A one-dimensional atom A₂BC with contact forces

The real line holds two bosons A of mass 5 and charge −1, one particle B of mass 2 and charge 1 and a fixed centre C of charge 1. H = Σpᵢ²/2mᵢ + Σgᵢⱼδ(xᵢ − xⱼ) over six pairs (ħ = 1), with the charges' products g(AA) = 1, g(AB) = −1, g(AC) = −1 and g(BC) = 1. Is A₂BC stable, and where is the bottom E of its spectrum?

Decimal bounds, including those on the margin of stability, are rounded outwards (lower ones down, upper ones up). Percentages come from the printed bounds.

A pair of reduced mass μ has the cusp exp(−κ|x|), with κ = −μg: κ(AA) = −1 × 5/2 = −5/2, κ(AB) = 1 × 10/7 = 10/7, κ(AC) = 1 × 5 = 5 and κ(BC) = −1 × 2 = −2. So AB is bound at −½ × 10/7 × 1 = −5/7 and AC is bound at −½ × 5 × 1 = −5/2.

Share each particle's kinetic energy equally among its attractive pairs (two for A, two for B), which then have reduced masses μ(AB) = 20/7 and μ(AC) = 10. Dropping the AA and BC repulsion leaves E ≥ −Σμg²/2 = −90/7 ≥ −12.8572.

Barta: E is at least the least Hψ/ψ of any positive ψ. The product ψ of the six cusps cancels every δ, and decays in each gap at the rate a = Σκ of the pairs spanning it. With vᵢ = −∂ᵢ ln ψ/mᵢ, the six orderings up to reflection have
ordering | a | v | Hψ/ψ = −Σ½mv² | probability
AABC | 55/14, 90/7, 8 | −11/14, −25/14, 17/7, 0 | −605/392 − 3125/392 − 289/49 = −3021/196 | 0.0081
AACB | 55/14, 90/7, 6/7 | −11/14, −25/14, 0, 3/7 | −605/392 − 3125/392 − 9/49 = −1901/196 | 0.0757
ABAC | 55/14, 27/14, 8 | −11/14, 1, −17/14, 0 | −605/392 − 1 − 1445/392 = −1221/196 | 0.0540
ABCA | 55/14, 27/14, 55/14 | −11/14, 1, 0, 11/14 | −605/392 − 1 − 605/392 = −801/196 | 0.1101
ACAB | 55/14, 27/14, 6/7 | −11/14, 0, 3/14, 3/7 | −605/392 − 45/392 − 9/49 = −361/196 | 0.5044
BAAC | 6/7, 27/14, 8 | −3/7, −3/14, −17/14, 0 | −9/49 − 45/392 − 1445/392 = −781/196 | 0.2477
The least value, in AABC, proves E ≥ −3021/196 ≥ −15.4133. The probabilities go as 1/Πa, and averaging with their unrounded values gives E ≤ −3.5613.

The v need not be a gradient. Squaring ∂ᵢ + mᵢvᵢ proves E ≥ −max Σ½mv² whenever the separation speeds of two neighbours, before and after their exchange, add up to at least −2g: −2 for AA, 2 for AB, 2 for AC and −2 for BC. The centre C keeps v = 0. The optimum rounds to this, with v reversed and negated in mirror images.
ordering | v | Σ½mv²
AABC | 0, −0.73, 1.83, 0 | 4.68115
AACB | −0.33, −1.33, 0, 0 | 4.6945
ABAC | −0.96, −0.39, −0.95, 0 | 4.71235
ABCA | −0.6, 1, 0, 1.05 | 4.65625
ACAB | −0.98, 0, 0.67, 1.07 | 4.66815
BAAC | −1.45, −0.02, −1.02, 0 | 4.7045
In ACAB, for instance, AC has 0.98 + 1.02 = 2 with CAAB, CA has 0.67 + 1.33 = 2 with AACB and AB has 0.4 + 1.6 = 2 with ACBA. Hence E ≥ −4.71235.

For an upper bound, let the rate in a gap depend freely on the two groups that it separates: a = 4.3 for A–ABC, 1.7 for B–A₂C, 8.3 for C–A₂B, 11.3 for A₂–BC and 3.3 for AB–AC.
ordering | probability, rounded to sum to 1 | v | Σ½mv² | contacts Σga
AABC | 0.0242 | −0.86, −1.4, 1.5, 0 | 8.999 | 4.3 − 11.3 + 8.3 = 1.3
AACB | 0.1182 | −0.86, −1.4, 0, 0.85 | 7.472 | 4.3 − 11.3 + 1.7 = −5.3
ABAC | 0.0829 | −0.86, 0.5, −1, 0 | 4.599 | −4.3 − 3.3 − 8.3 = −15.9
ABCA | 0.1601 | −0.86, 0.5, 0, 0.86 | 3.948 | −4.3 + 3.3 − 4.3 = −5.3
ACAB | 0.4049 | −0.86, 0, 0.32, 0.85 | 2.828 | −4.3 − 3.3 − 1.7 = −9.3
BAAC | 0.2097 | −0.85, −0.32, −1, 0 | 3.479 | −1.7 + 3.3 − 8.3 = −6.7
The unrounded entries give E ≤ −3.9433, and sums of 3, 8 and 24 such functions, with identical particles told apart and then symmetrized, give −3.9964, −4.0687 and −4.1029 (1.1 s).

Against E ≤ −4.1029, relative gaps are 213% for shared kinetic energy, 276% for Barta and 14% for the unrounded v, whose bound is −4.6821 (10 ms). Dropping the AA repulsion lowers that to −6.265. Dropping the BC repulsion lowers that to −5.679. Uncertified, the optimum's multipliers (and the trial state) give probability 0.256 (0.379) to ACAB, 0.155 (0.184) to BAAC and 0.170 (0.156) to AACB, the trial state's three likeliest orderings, while ⟨δ⟩ is 0.74 (1.19) for AA, 1.52 (1.30) for AB, 3.63 (3.83) for AC and 0.18 (0.85) for BC.

The same bound on the fragments gives thresholds of at least −3.4723 for B + A₂C, −45/14 for AB + AC, at least −2.9193 for A + ABC, at least −1.5048 for C + A₂B and 0 for A₂ + BC. So A₂BC is stable, by at least 0.6306, or about 15% of |E|.